Ising chain, with J₁, J₃, J₄, K, L and h

An infinite chain has spins σ = ±1. The energy is the sum over i of w = J₁σᵢ₋₁σᵢ + J₃σᵢ₋₃σᵢ + J₄σᵢ₋₄σᵢ + Kσᵢ₋₃σᵢ₋₂σᵢ₋₁σᵢ + Lσᵢ₋₄σᵢ₋₃σᵢ₋₁σᵢ − hσᵢ. Bound the least energy per site, E₀, over all sequences, for (J₁, J₃, J₄, K, L, h) = (1, 3, 1, 2, 2, 1) and (3, −4, 5, −1, 1, 1).

A sequence is a walk v → v′ on 16 states, the last four symbols, and w(x) is the cost of appending x. For any function u, u(v′) − u(v) telescopes, so E₀ ≥ min [w + u(v′) − u(v)] over all steps. Any cycle's mean cost is an upper bound, and the best u reaches the minimum mean cycle.

For (1, 3, 1, 2, 2, 1), no step is cheaper than appending + to −−−−, so E₀ ≥ −1 − 3 − 1 − 2 − 2 − 1 = −10. Let fₖ(v) = min [w + fₖ₋₁(v′)], with f₀ = 0, be the least cost of k steps from v.

v | w(+) | w(−) | f₁ | f₂ | f₃ | f₄ | f₅ | f₆ | f₇ | f₈ | f₉ | f₁₀
++++ | 8 | −8 | −8 | −10 | −14 | −14 | −18 | −22 | −24 | −28 | −30 | −36
+++− | −2 | 2 | −2 | −6 | −6 | −10 | −14 | −16 | −20 | −22 | −28 | −30
++−+ | 4 | −4 | −4 | −4 | −8 | −12 | −14 | −18 | −20 | −26 | −28 | −32
++−− | 2 | −2 | −2 | −6 | −8 | −12 | −14 | −20 | −22 | −26 | −28 | −32
+−++ | −6 | 6 | −6 | −8 | −12 | −14 | −18 | −18 | −22 | −26 | −28 | −32
+−+− | 0 | 0 | 0 | −4 | −8 | −10 | −14 | −16 | −22 | −24 | −28 | −30
+−−+ | −2 | 2 | −2 | −6 | −8 | −12 | −14 | −18 | −20 | −24 | −26 | −28
+−−− | −4 | 4 | −4 | −6 | −10 | −12 | −18 | −20 | −24 | −26 | −30 | −32
−+++ | 2 | −2 | −2 | −6 | −8 | −12 | −12 | −16 | −20 | −22 | −26 | −30
−++− | 0 | 0 | 0 | −4 | −6 | −8 | −12 | −14 | −20 | −22 | −26 | −28
−+−+ | −2 | 2 | −2 | −8 | −10 | −14 | −16 | −20 | −20 | −24 | −28 | −30
−+−− | 4 | −4 | −4 | −8 | −10 | −14 | −16 | −22 | −24 | −28 | −30 | −34
−−++ | −4 | 4 | −4 | −6 | −10 | −12 | −16 | −16 | −20 | −24 | −26 | −30
−−+− | −6 | 6 | −6 | −8 | −14 | −16 | −20 | −22 | −26 | −26 | −30 | −34
−−−+ | 0 | 0 | 0 | −6 | −8 | −14 | −16 | −20 | −22 | −26 | −26 | −30
−−−− | −10 | 10 | −10 | −10 | −16 | −18 | −24 | −26 | −30 | −32 | −36 | −36

Cutting the walk into free pieces of k steps gives E₀ ≥ min fₖ/k = −10, −5, −16/3, −9/2, −24/5, −13/3, −30/7, −4, −4, −18/5. Karp's algorithm finds the cycle (++++−+−−−+−), which gives E₀ ≤ −34/11, leaving gaps of 53%, 15%, 17%, 11%, 13%, 9.5%, 9.1%, 6.9%, 6.9%, 3.9%. Gaps are relative to the full range of the energy per site, from the minimum to the maximum mean cycle, 144/11. Take u = min [fₖ + (34/11)k] over k = 0 to 10. Then no excess Δ = w + u(v′) − u(v) + 34/11 is negative:

v | u | Δ(+) | Δ(−)
++++ | −56/11 | 122/11 | 0
+++− | −2/11 | 0 | 42/11
++−+ | −14/11 | 60/11 | 0
++−− | −16/11 | 72/11 | 0
+−++ | −32/11 | 0 | 12
+−+− | −4/11 | 18/11 | 0
+−−+ | 0 | 2/11 | 4/11
+−−− | −28/11 | 0 | 12/11
−+++ | 0 | 0 | 10/11
−++− | 0 | 20/11 | 18/11
−+−+ | −20/11 | 0 | 72/11
−+−− | −38/11 | 116/11 | 0
−−++ | −10/11 | 0 | 8
−−+− | −52/11 | 0 | 114/11
−−−+ | −18/11 | 42/11 | 0
−−−− | −94/11 | 0 | 144/11

Δ vanishes along −−+− → −+−+ → +−++ → −+++ → ++++ → +++− → ++−+ → +−+− → −+−− → +−−− → −−−+ → −−+−, which repeats (++++−+−−−+−), so E₀ = (−J₁ − J₃ − J₄ − 5K − 9L − h)/11 = −34/11. No other cycle ties. A cheapest fault, …(++++−+−−−+−) +++−+−−−+− (++++−+−−−+−)…, pays 10/11 on −+++ → +++−. Now vary K alone. As E₀ is concave, certificates at the crossings and limits (not shown) prove the whole table.

a ground state | E₀ | range
(+−) | K − 1 | K ≤ −3/2
(++++−−) | (K − 6)/3 | −3/2 ≤ K ≤ −6/5
(++++−+−) | (−18 − K)/7 | −6/5 ≤ K ≤ 5/4
(++++−+−−−+−) | (−24 − 5K)/11 | 5/4 ≤ K ≤ 21/8
(+++−+−−−+−) | (−9 − 3K)/5 | 21/8 ≤ K ≤ 23/4
(+++−) | (1 − 2K)/2 | K ≥ 23/4

For (3, −4, 5, −1, 1, 1), no step is cheaper than appending + to −+−−, so E₀ ≥ −3 − 4 − 5 − 1 + 1 − 1 = −13.

v | w(+) | w(−) | f₁ | f₂ | f₃ | f₄ | f₅ | f₆ | f₇
++++ | 3 | −3 | −3 | −6 | −11 | −16 | −29 | −38 | −45
+++− | −3 | 3 | −3 | −8 | −13 | −26 | −35 | −42 | −49
++−+ | 5 | −5 | −5 | −10 | −23 | −32 | −39 | −46 | −57
++−− | −5 | 5 | −5 | −14 | −21 | −28 | −39 | −50 | −55
+−++ | 11 | −11 | −11 | −22 | −27 | −32 | −45 | −54 | −61
+−+− | 5 | −5 | −5 | −18 | −27 | −34 | −41 | −52 | −63
+−−+ | 9 | −9 | −9 | −16 | −23 | −34 | −45 | −50 | −55
+−−− | 7 | −7 | −7 | −12 | −13 | −20 | −27 | −38 | −49
−+++ | −9 | 9 | −9 | −12 | −15 | −20 | −25 | −38 | −47
−++− | −11 | 11 | −11 | −16 | −21 | −34 | −43 | −50 | −57
−+−+ | −7 | 7 | −7 | −18 | −29 | −34 | −39 | −52 | −61
−+−− | −13 | 13 | −13 | −22 | −29 | −36 | −47 | −58 | −63
−−++ | 3 | −3 | −3 | −14 | −19 | −24 | −37 | −46 | −53
−−+− | −7 | 7 | −7 | −14 | −25 | −36 | −41 | −46 | −59
−−−+ | 1 | −1 | −1 | −8 | −15 | −26 | −37 | −42 | −47
−−−− | −5 | 5 | −5 | −6 | −13 | −20 | −31 | −42 | −47

So E₀ ≥ min fₖ/k = −13, −11, −29/3, −9, −47/5, −29/3, −9. Karp's algorithm finds the cycle (++−+−−+−), which gives E₀ ≤ −17/2, leaving gaps of 30%, 17%, 7.8%, 3.3%, 6.0%, 7.8%, 3.3%. Gaps are relative to the full range, 15. Take u = min [fₖ + (17/2)k] over k = 0 to 7. Then no excess Δ = w + u(v′) − u(v) + 17/2 is negative:

v | u | Δ(+) | Δ(−)
++++ | 0 | 23/2 | 11/2
+++− | 0 | 11/2 | 23/2
++−+ | 0 | 17/2 | 0
++−− | 0 | 1 | 27/2
+−++ | −5 | 24 | 0
+−+− | −7/2 | 27/2 | 0
+−−+ | −5/2 | 20 | 0
+−−− | 0 | 31/2 | 3/2
−+++ | −1/2 | 0 | 18
−++− | −5/2 | 0 | 22
−+−+ | −7/2 | 0 | 31/2
−+−− | −7 | 0 | 57/2
−−++ | 0 | 11 | 3
−−+− | −2 | 0 | 21/2
−−−+ | 0 | 19/2 | 11/2
−−−− | 0 | 7/2 | 27/2

Δ vanishes along −−+− → −+−+ → +−++ → −++− → ++−+ → +−+− → −+−− → +−−+ → −−+−, which repeats (++−+−−+−), so E₀ = (J₃ − J₁ − 2J₄)/2 = −17/2. No other cycle ties. A cheapest fault, …(++−+−−+−) ++−++−+−−+− (++−+−−+−)…, pays 17/2 on ++−+ → +−++. Now vary J₃ alone.

a ground state | E₀ | range
(++−) | (3J₃ − 5)/3 | J₃ ≤ −29/3
(++−+−−+−) | (J₃ − 13)/2 | −29/3 ≤ J₃ ≤ 3
(++++−−−−) | (−7 − J₃)/2 | 3 ≤ J₃ ≤ 23/3
(++++−−−) | (−13 − 5J₃)/7 | 23/3 ≤ J₃ ≤ 53/6
(+++−−−) | (2 − 3J₃)/3 | J₃ ≥ 53/6